The second gap of the optical superlattice −1.5 cos 2x − 1.5 cos 4x

An atom on the infinite line has H = −d²/dx² + V with V = −1.5 cos 2x − 1.5 cos 4x, of period π, in recoil units. Bound the gap between bands 2 and 3.

Bounds are rounded outwards (lower ones down, upper ones up). Percentages, and bounds on the gap for this V, come from the printed numbers.

V is even, so by Floquet theory gap n lies between the levels aₙ and bₙ that grow out of cos nx and sin nx. Here they are a₂ and b₂, of period π. Adding the amplitudes gives V ≥ v = −3.

a₂ is the second level among 1, cos 2x, cos 4x, …, where
V × 1 = −1.5 cos 2x − 1.5 cos 4x
V cos 2x = −0.75 − 0.75 cos 2x − 0.75 cos 4x − 0.75 cos 6x
V cos 4x = −0.75 − 0.75 cos 2x − 0.75 cos 6x − 0.75 cos 8x
Twice the mean of f(H − E)g, for f and g up to cos 4x, is the matrix

  [−2E, −1.5, −1.5]
  [−1.5, 3.25 − E, −0.75]
  [−1.5, −0.75, 16 − E]

At E = 3.553 its pivots in Gaussian elimination (exact in sign) are −7.11, 0.0136 and −1.01. As two are negative, min–max gives a₂ < 3.553. On the omitted waves H − E ≥ q² + v − E, where q ≥ 6 is the wave number. So the Schur complement is at least the matrix minus Σ uuᵀ/(q² + v − E), with u each wave's column of couplings. For the lower bound take E = 3.533:

omitted | u | denominator
cos 6x | (0, −0.75, −0.75) | 36 − 3 − 3.533 = 29.467
cos 8x | (0, 0, −0.75) | 64 − 3 − 3.533 = 57.467

The entries that change are
(2, 2): −0.283 − 0.5625/29.467 ≈ −0.302089
(2, 3): −0.75 − 0.5625/29.467 ≈ −0.769089
(3, 3): 12.467 − 0.5625/29.467 − 0.5625/57.467 ≈ 12.438123

The pivots become −7.07, 0.0163 and 0.325. As only one is negative, a₂ ≥ 3.533.

b₂ is the lowest level among sin 2x, sin 4x, sin 6x, …, where
V sin 2x = 0.75 sin 2x − 0.75 sin 4x − 0.75 sin 6x
V sin 4x = −0.75 sin 2x − 0.75 sin 6x − 0.75 sin 8x
V sin 6x = −0.75 sin 2x − 0.75 sin 4x − 0.75 sin 8x − 0.75 sin 10x
Up to sin 6x the matrix is

  [4.75 − E, −0.75, −0.75]
  [−0.75, 16 − E, −0.75]
  [−0.75, −0.75, 36 − E]

At E = 4.68 its pivots are 0.0700, 3.28 and −0.218. As one is negative, b₂ < 4.68. For the lower bound take E = 4.679:

omitted | u | denominator
sin 8x | (0, −0.75, −0.75) | 64 − 3 − 4.679 = 56.321
sin 10x | (0, 0, −0.75) | 100 − 3 − 4.679 = 92.321

The entries that change are
(2, 2): 11.321 − 0.5625/56.321 ≈ 11.3110
(2, 3): −0.75 − 0.5625/56.321 ≈ −0.7600
(3, 3): 31.321 − 0.5625/56.321 − 0.5625/92.321 ≈ 31.3049

The pivots become 0.0710, 3.39 and 1.13. As none is negative, b₂ ≥ 4.679.

So 1.126 ≤ b₂ − a₂ ≤ 1.147. With other numbers of waves in each sector:

waves | a₂ | b₂ | uncertainty/gap | time
2 | [3.530, 3.566] | [4.677, 4.701] | 5.2% | 3 ms
3 | [3.533, 3.553] | [4.679768, 4.679860] | 1.8% | 3 ms
4 | [3.535076, 3.535112] | [4.6797720, 4.6797765] | 0.0035% | 3 ms
5 | [3.5350781, 3.5350815] | [4.67977222, 4.67977224] | 0.00030% | 2 ms

The gap therefore lies in [1.14469072, 1.14469414].

Perturbatively, a₂ − b₂ is about twice the amplitude for scattering from wave number −2 to 2. Keeping only forward steps:
−2 → 0 → 2: (−0.75)×(−0.75)/4 ≈ 0.141
−2 → 2: −0.75
Twice their sum is about −1.22, which is 1.07 times the true value.

Changing one amplitude:

amplitude of cos 4x | a₂ − b₂
1.5 | [1.68, 1.69]
0 | [0.265, 0.266]
−0.75 | [−0.442, −0.441]
−1.5 | [−1.15, −1.14]
−3 | [−2.54, −2.53]
−4.5 | [−3.92, −3.91]

The change of sign proves that gap 2 closes for some amplitude between −0.75 and 0.